Ground state of 5 particles with the Coulomb repulsion 1/r on a ring torus

5 identical classical particles lie on the torus (ρ − 1.25)² + z² = 1 (ρ is the distance from the z axis). Each of the 10 pairs adds v = 1/r, with r the straight-line distance. Enclose the lowest energy E₀ over all configurations.

Bounds are rounded outwards (lower ones down, upper ones up). Gaps come from the printed bounds.

The tangent in r² at r = 3.56 gives v ≥ 0.42134 − 0.011083r² (rounded outwards). All points lie in a ball of squared radius 5.0625, so Σ_pairs r² ≤ 126.5625, and E₀ ≥ 2.810. A regular 5-gon at ρ = 2.25 has the distances 2.645, 4.28. Unrounded, they give v = 0.3780670, 0.2336583, so E₀ ≤ 3.058627.

The best of 600 numerical descents (point group D5h), with its particles grouped by place on the meridian, and with distances and energies from the unrounded positions:
particles | ρ | z | azimuths φ (°) | nearest r | Σv within
5 | 2.25 | 0 | 0 72 144 216 288 | 2.645 | 3.0586265
The total, verified and rounded up, gives E₀ ≤ 3.058627.

Let K(x, x′) = Σ_m K_m(s, s′) cos m(φ − φ′), s being the place on the meridian. If each K_m is a positive semidefinite form in a few functions of s, then Σ_ij K, with i = j included, is a sum of squares. Subtracting it and sharing the one-body terms among the pairs gives E₀ ≥ 10 min [v − 2K(x, x′) + W(x) + W(x′)] with W = −K(x, x)/4. With functions adapted to the trial configuration above, a semidefinite program picks K at sampled positions, and the minimum is then bounded rigorously on small cells that cover all positions. Its dual, the relaxed optimum, is a pair distribution that no configuration need have. The table gives its (uncertified) particle count and mean z. Gaps are relative to 5a|v′(a)| = 1.89, with a = 2.65 the median nearest distance.
functions for m = 0, 1, … | relaxed optimum | lower bound | gap | seconds
2 1 | 5 at −0.01 | 2.810 | 13% | 6.7
4 1 1 | 5 at ≈0 | 3.0065 | 2.8% | 8.0
5 3 2 1 | 5 at ≈0 | 3.058550 | 0.0041% | 9.6

A harmonic costs nothing on a thin ring where its own sum vanishes. On the trial's largest row, the unrounded angles give Σ_ij cos m(φ − φ′) = 0 for m = 1 to 3. Most of the best kernel's gap of 7.7×10⁻⁵ is lost in passing from sampled positions to whole cells.

In all, 3.058550 ≤ E₀ ≤ 3.058627, a gap of 0.0041% against the tangent's 13%.